The mixture A₂₀B in a one-dimensional trap, with contact forces

20 bosons A of mass 1 and one particle B of mass 4 move in ℝ, each with p²/2m + ½mx² (ħ = ω = 1). A pair at distance r has V = 0 for AA and V = −0.4δ(r) for AB. E is the ground-state energy.

Bounds, including those on the pairs' levels, are rounded outwards (lower ones down, upper ones up). The gap and percentages come from the printed numbers.

The total mass is 20 + 4 = 24. Post's identity makes H − 1/2 a sum of pair terms ½wp² + ½kr² + V, with k = mm′/24 and w = (m + m′)²/(24mm′). For gδ(r) the lowest level is η√(wk), where 2Γ(¾ − η/2)/Γ(¼ − η/2) = −γ and γ = g/(w³k)^¼.
pair | number | k | w | √(wk) | γ | η | level ≥
AA | 190 | 1/24 | 1/6 | 0.08333 | 0 | 0.5000 | 0.0416
AB | 20 | 1/6 | 25/96 | 0.2083 | −1.7173 | −1.4000 | −0.2917
So E ≥ 0.5 + 190 × 0.0416 − 20 × 0.2917 = 2.5700.

The internal kinetic energy of A₂₀ can be reshared, since any normalized mix of pᵢ − P/N, pⱼ − P′/N′ and two species' relative momentum is conjugate to r, with P and P′ their total momenta. A share s from N bosons of total mass M gives like pairs w = 4s/M, and n unlike pairs √w = Σ√(s(N − 1)²/Mn) + √((M + M′)²/24MM′n). A gives 0.47 (was 5/6) to AA and 0.53 (was 1/6) to AB (7 ms to optimize).
pair | w, rounded down | √(wk) | γ | η | level ≥
AA | 0.47 × 1/5 ≥ 0.094000 | 0.06258 | 0 | 0.5000 | 0.0312
AB | [√(0.53 × 361/400) + √(3/200)]² ≥ 0.66273 | 0.3323 | −0.8523 | −0.1769 | −0.0588
Now E ≥ 0.5 + 190 × 0.0312 − 20 × 0.0588 = 5.2520.

From above take exp(−½Σar²), with a = 0.045 for AA and 0.34 for AB. A pair has ⟨r²⟩ = (1/2)R and ⟨δ⟩ = 1/√(πR), where R is its resistance in a network of conductances a. Modes within A have stiffness 20 × 0.045 + 1 × 0.34 = 1.24. Energies are rounded up.
pair | R | (1/4)a(1/m + 1/m′) | (1/4)kR | ⟨V⟩ | all such pairs
AA | 2/1.24 ≈ 1.613 | 0.02250 | 0.01681 | 0 | 7.46890
AB | (19/20)/1.24 + 1/6.800 ≈ 0.9132 | 0.10625 | 0.03805 | −0.23615 | −1.83700
With the centre of mass, E ≤ 6.1319.

So 5.2520 ≤ E ≤ 6.1319. The gap 0.8799 is 19% of the trial state's Σ|⟨V⟩| = 4.72, and resharing closed 75% of Post's. Gaussians of the unrounded widths overshoot the reshared levels by totals of 0.0342 for AA and 0.8427 for AB, leaving 0.0030 for the trial state's extra kinetic energy and rounding.

Changing only AB gives:
V for AB | A's share to AB | Post | reshared | upper
0.4δ(r) | 0.21 | 12.744 | 12.769 | 14.108
−0.2δ(r) | 0.35 | 7.638 | 8.093 | 8.397
−0.8δ(r) | 0.78 | −16.086 | −1.492 | 1.060